Hydrogen in a three-quarter ball with a Robin wall: local-energy bounds

In atomic units, H = −½∇² − 1/r acts in the 3D continuum region r < 1, 0 < φ < 3π/2, with ∂ψ/∂r = −0.25ψ at r = 1 and ψ = 0 on the flat part of the boundary. The wave function is regular at r = 0. Bound E, the lowest level with the angular factor (sin θ)^(2/3) sin(2φ/3), from both sides. Levels are counted within that sector.

Bounds are rounded outwards (lower ones down, upper ones up). Gaps come from the printed numbers.

The angular factor is an eigenfunction of the angular Laplacian with eigenvalue −10/9. Put r = x and write the radial function as r^(2/3) f(x). On 0 < x < 1,
  Hf = [−3x f″ − 10f′ − 6f]/(6x).
The boundary condition is f′(1) = −(11/12)f(1). If f > 0 inside, E lies between the extremes of the local energy e = Hf/f (Barta). For e to stay finite, f needs f′(0) = −(3/5)f(0) (the cusp).

For f = a₀ + a₁x + a₂x² that means 3a₀ + 5a₁ = 0 and 11a₀ + 23a₁ + 35a₂ = 0, so f = 25 − 15x + 2x². Then e = (19 − 6x)/(75 − 45x + 6x²), which is least at x = 0 and greatest at x = 1, so 19/75 ≤ E ≤ 13/36.

Degree 4 allows:
  f = 655 − 393x + 41x² + 11x³ − 2x⁴,
  f′ = −393 + 82x + 33x² − 8x³,
  f″ = 82 + 66x − 24x²,
  6x·Hf = 1292x − 774x² + 86x³ + 12x⁴,
  e = (646 − 387x + 43x² + 6x³)/(1965 − 1179x + 123x² + 33x³ − 6x⁴).
Expand both polynomials in x^j(1 − x)^(4 − j):
j | numerator | denominator | ratio
0 | 646 | 1965 | 0.328753
1 | 2197 | 6681 | 0.328843
2 | 2758 | 8376 | 0.329274
3 | 1515 | 4602 | 0.329205
4 | 308 | 936 | 0.329060
The denominators are positive, so f has no other zero and e is a weighted mean of the ratios. Rows 0 and 2, rounded outwards, prove 0.328753 ≤ E ≤ 0.329275. Subdivision sharpens that to 0.328753 ≤ E ≤ 0.329159, with e least at x = 0.

Degree 6 does better:
  f = 85630 − 51378x + 5353x² + 1444x³ − 252x⁴ − 13x⁵ + 4x⁶,
  f′ = −51378 + 10706x + 4332x² − 1008x³ − 65x⁴ + 24x⁵,
  f″ = 10706 + 8664x − 3024x² − 260x³ + 120x⁴,
  6x·Hf = 169090x − 101430x² + 10488x³ + 2942x⁴ − 522x⁵ − 24x⁶,
  e = (84545 − 50715x + 5244x² + 1471x³ − 261x⁴ − 12x⁵)/(256890 − 154134x + 16059x² + 4332x³ − 756x⁴ − 39x⁵ + 12x⁶).
Expand both polynomials in x^j(1 − x)^(6 − j):
j | numerator | denominator | ratio
0 | 84545 | 256890 | 0.3291097
1 | 456555 | 1387206 | 0.3291184
2 | 1019844 | 3098739 | 0.3291158
3 | 1206197 | 3665028 | 0.3291099
4 | 796641 | 2420604 | 0.3291084
5 | 278550 | 846351 | 0.3291188
6 | 40272 | 122364 | 0.3291164
Rows 4 and 5, rounded outwards, prove 0.3291083 ≤ E ≤ 0.3291188. Subdivision sharpens that to 0.3291097 ≤ E ≤ 0.3291168, with e least at x = 0.

The next level in the sector is Δ ≈ 12.6 higher. Polynomials fitted to flatten e about a numerical solution's energy, checked exactly, give:
degree | lower | upper | gap/Δ | seconds
4 | 0.329091 | 0.329142 | 4.0e-6 | 0.007
6 | 0.32911451 | 0.32911476 | 2.0e-8 | 0.01

At E ≈ 0.3291 the eigenfunction's series begins 1 − 0.6x + 0.0625x² + 0.0169x³ − 0.00296x⁴ − 1.42e-4 x⁵, and f/85630 begins 1 − 0.6x + 0.0625x² + 0.0169x³ − 0.00294x⁴ − 1.52e-4 x⁵. The printed f of degree 6 has ⟨r⟩ ≈ 0.7685, against 0.7685 for the eigenfunction (both uncertified). Its bounds are 5.6e-7 Δ apart, while its mean energy agrees with E to 1e-8 Δ.

The sector's lowest level of H + gr² is concave in g, with slope ⟨r²⟩. Local-energy bounds put it above 0.391191 at g = 0.1, above 0.266950 at g = −0.1 and below 0.329115 at g = 0. The two chords give 0.62076 ≤ ⟨r²⟩ ≤ 0.62165.